Temple and Schur bounds for Mn₃ as a triangle

Site 1 is Mn²⁺ (s = 5/2); sites 2, 3 are Mn³⁺ (s = 2). H = Σ J Sᵢ·Sⱼ over 3 bonds (model values, cm⁻¹):
J = 22 on 2–3
J = 10 on 1–3
J = 3 on 1–2
Bound E(S), the lowest energy of total spin S, and find the ground state's spin.

Bounds are rounded outwards (lower ones down, upper ones up), and the squared elements w and the terms of Schur's sum are rounded up. Errors and differences come from the printed numbers.

With S(…) summing spins, H is H₀ = 22 S₂·S₃ + 3 S₁·S(2,3) plus V = 7 S₁·S₃. If S(2,3) has spin a, H₀ has Kambe's levels ε = 9.5 a(a+1) + 1.5 S(S+1) − 145.125. Also 7 S₁·S₃ ≥ −7×2×(5/2 + 1) = −49.

By Weyl, a sector's nth level is at least its nth ε − 49; ρ is this bound for n = 2. Its first Kambe state has ⟨H⟩ = η ≥ E, where each bond of V adds J × projection factors × the dot product of the groups it joins. V's squared elements w to other states follow from 6j symbols, and only nonzero ones are listed. Temple gives E ≥ η − Σw/(ρ − η) if η < ρ. The Schur complement gives E ≥ L if L < ρ and Σ w/(ε − 49 − L) ≤ η − L.

S = 3/2, 4 multiplets: a = 1 at ε = −120.5, 2 at −82.5, 3 at −25.5, 4 at 50.5.
  η = −120.5 + 7×(1/2)×(−7/2) = −132.75, and ρ = −131.5.
  To a = 2 at −82.5: w = 7²×441/80 < 270.2
  Temple: E ≥ −132.75 − 270.2/1.25 ≥ −348.91, worse than Weyl's −169.5.
  Schur: L = −148.58 works, as 270.2/17.08 ≤ 15.82 ≤ 15.83.

S = 5/2, 5 multiplets: a = 0 at ε = −132, 1 at −113, 2 at −75, 3 at −18, …
  η = −132 + 0 = −132, and ρ = −162.
  To a = 1 at −113: w = 7²×35/2 = 857.5
  Temple fails, as η ≥ ρ.
  Schur: L = −179.91 works, as 857.5/17.91 ≤ 47.879 ≤ 47.91.

S = 1/2, 2 multiplets: a = 2 at ε = −87, 3 at −30.
  η = −87 + 7×(1/2)×(−7) = −111.5, and ρ = −79.
  To a = 3 at −30: w = 7²×1 = 49
  Temple: E ≥ −111.5 − 49/32.5 ≥ −113.01.
  Schur: L = −112.95 works, as 49/33.95 ≤ 1.444 ≤ 1.45.

S = 7/2, 4 multiplets: a = 1 at ε = −102.5, 2 at −64.5, 3 at −7.5, 4 at 68.5.
  η = −102.5 + 7×(1/2)×(5/2) = −93.75, and ρ = −113.5.
  To a = 2 at −64.5: w = 7²×189/16 < 578.9
  Temple fails, as η ≥ ρ.
  Schur: L = −129.64 works, as 578.9/16.14 ≤ 35.868 ≤ 35.89.

Diagonalization certifies −140.1875 ≤ E(3/2) ≤ −140.1874. Errors from that upper end, relative to η − E ≈ −132.75 + 140.1874 = 7.4374, with Schur and Ritz keeping the lowest Kambe states exactly:
  Weyl: ≥ −169.5 (394%)
  Temple: ≥ −348.91 (2806%)
  1 state: ≥ −148.58 (113%), ≤ −132.75 (100%)
  2 states: ≥ −140.30 (1.5%), ≤ −139.84 (4.7%)
  3 states: ≥ −140.1876 (<0.01%), ≤ −140.1857 (0.023%)

For other spins Weyl gives E(9/2) ≥ −100 from a = 2, E(11/2) ≥ −26.5 from a = 3, E(13/2) ≥ 69 from a = 4. That leaves S = 3/2 and 5/2 open. With every sector diagonalized, E(5/2) ≤ −157.734 and any other spin has E ≥ −140.1875, so 5/2 is lowest, by at least 17.5465 cm⁻¹.